Seven quantum particles joined as a network of 11 bonds: bounds from springs

Seven distinguishable particles of mass 1 move in the three-dimensional continuum at zero total momentum. They are bonded along 12, 15, 16, 23, 24, 25, 26, 34, 45, 56, 57, and H = Σpᵢ²/2mᵢ + Σ_bonds v(r), with ħ = 1. Bound the ground-state energy E for v = −1/r and v = r⁴.

Bounds are rounded outwards (lower ones down, upper ones up), and the constants in their formulas in the safe direction; error margins can move even an exact value by one in its last digit. Percentages come from the printed numbers.

If the kinetic energy is at least Σap², with each p conjugate to its bond, then E is at least the sum of the lowest levels e(a) of ap² + v. The naive split divides each particle's 1/2m equally among its bonds. Any springs kr²/2 on the bonds give a split that wastes nothing: if their ground state has ⟨r²⟩ = (3/2)D on a bond, then a = kD²/2 and p = Σₗ⟨rₗ·r⟩pₗ/⟨r²⟩ (optimized Hall–Post). In the tables D, a and e are rounded down in turn, and sums count each bond of a row. For k = 1 the normal modes' z = ω² solve (z − 4)(z⁵ − 18z⁴ + 118z³ − 342z² + 426z − 182) = 0, and are 0.918, 1.60, 3.41, 4, 5.85, 6.23, so Σω = ΣD ≈ 10.98.
bonds | naive a | D | a
12, 26 | 1/6 + 1/10 = 4/15 | 0.94357 | 0.44516
15, 56 | 1/6 + 1/10 = 4/15 | 0.94277 | 0.44440
16 | 1/6 + 1/6 = 1/3 | 0.99999 | 0.49999
23 | 1/10 + 1/4 = 7/20 | 1.05574 | 0.55729
24 | 1/10 + 1/6 = 4/15 | 0.93844 | 0.44033
25 | 1/10 + 1/10 = 1/5 | 0.84766 | 0.35926
34 | 1/4 + 1/6 = 5/12 | 1.09677 | 0.60145
45 | 1/6 + 1/10 = 4/15 | 0.98337 | 0.48350
57 | 1/10 + 1/2 = 3/5 | 1.28733 | 0.82860

For v = −1/r, scaling gives e(a) = −0.25/a. The best springs obey k ∝ 1/D^(3/2), solved by iteration (0.06 s) and rounded.
bond | naive e | e at k = 1 | tuned k | D | a | e
12 (×2) | −0.9375 | −0.5616 | 0.84 | 1.0386 | 0.4530 | −0.5519
15 (×2) | −0.9375 | −0.5626 | 0.83 | 1.0493 | 0.4569 | −0.5472
16 | −0.7500 | −0.5001 | 0.75 | 1.1233 | 0.4731 | −0.5285
23 | −0.7143 | −0.4486 | 0.54 | 1.3968 | 0.5267 | −0.4747
24 | −0.9375 | −0.5678 | 0.77 | 1.1048 | 0.4699 | −0.5321
25 | −1.2500 | −0.6959 | 1 | 0.9260 | 0.4287 | −0.5832
34 | −0.6000 | −0.4157 | 0.49 | 1.4874 | 0.5420 | −0.4613
45 | −0.9375 | −0.5171 | 0.72 | 1.1556 | 0.4807 | −0.5201
57 | −0.4167 | −0.3018 | 0.2 | 2.7186 | 0.7390 | −0.3383
Summing over bonds gives E ≥ −9.3560 (naive), −5.6954 (k = 1) and −5.6364 (tuned k). Parabolas α + 0.139 kr²/2 that touch v lie above it, so envelope theory gives Σα + (3/2)Σω ≤ −7.5180 + 13.4476 × √0.139, and E ≤ −2.5043. A Gaussian with variances sD has ⟨H⟩ ≤ 3.3619/s − 8.0200/√s, so E ≤ −4.7830 at s = 0.703. Write it as exp(−ρ²/4s). Any function of this hyperradius ρ sees at most −0.74709∇² − 32.584/ρ in 18 dimensions, the operator that reproduces those terms, so E ≤ −4.9174.
Thus −5.6364 ≤ E ≤ −4.9174. Relative to the best upper bound, the three splits fall short by 90%, 16% and 15%, and the envelope misses by 49%. Tuning the springs closes 8% of the gap left at k = 1.

For v = r⁴, scaling gives e(a) ≥ 3.79967 a^(2/3). The best springs obey k ∝ D, solved by iteration (0.06 s) and rounded.
bond | naive e | e at k = 1 | tuned k | D | a | e
12 (×2) | 1.574 | 2.21525 | 0.81 | 1.04828 | 0.44505 | 2.21488
15 (×2) | 1.574 | 2.21273 | 0.81 | 1.04477 | 0.44207 | 2.20498
16 | 1.826 | 2.39361 | 0.85 | 1.09764 | 0.51204 | 2.43191
23 | 1.887 | 2.57315 | 0.87 | 1.13817 | 0.56351 | 2.59227
24 | 1.574 | 2.19920 | 0.8 | 1.03610 | 0.42940 | 2.16265
25 | 1.299 | 1.92022 | 0.73 | 0.95340 | 0.33177 | 1.82097
34 | 2.119 | 2.70735 | 0.9 | 1.17138 | 0.61745 | 2.75516
45 | 1.574 | 2.34068 | 0.83 | 1.08381 | 0.48747 | 2.35348
57 | 2.703 | 3.35203 | 1 | 1.29878 | 0.84341 | 3.39186
Summing over bonds gives E ≥ 19.278 (naive), 26.34220 (k = 1) and 26.34802 (tuned k). Parabolas α + 3.93 kr²/2 that touch v lie below it, so envelope theory gives Σα + (3/2)Σω ≥ −7.506 + 15.137 × √3.93, and E ≥ 22.501. A Gaussian with variances sD has ⟨H⟩ ≤ 3.7843/s + 196.46 s², so E ≤ 26.680 at s = 0.213. Functions of its hyperradius see at most −0.84096∇² + 0.54573 ρ⁴ in 18 dimensions, so E ≤ 26.593.
Thus 26.34802 ≤ E ≤ 26.593. Relative to the best upper bound, the three splits fall short by 28%, 0.94% and 0.92%, and the envelope misses by 15%. Tuning the springs closes 2% of the gap left at k = 1.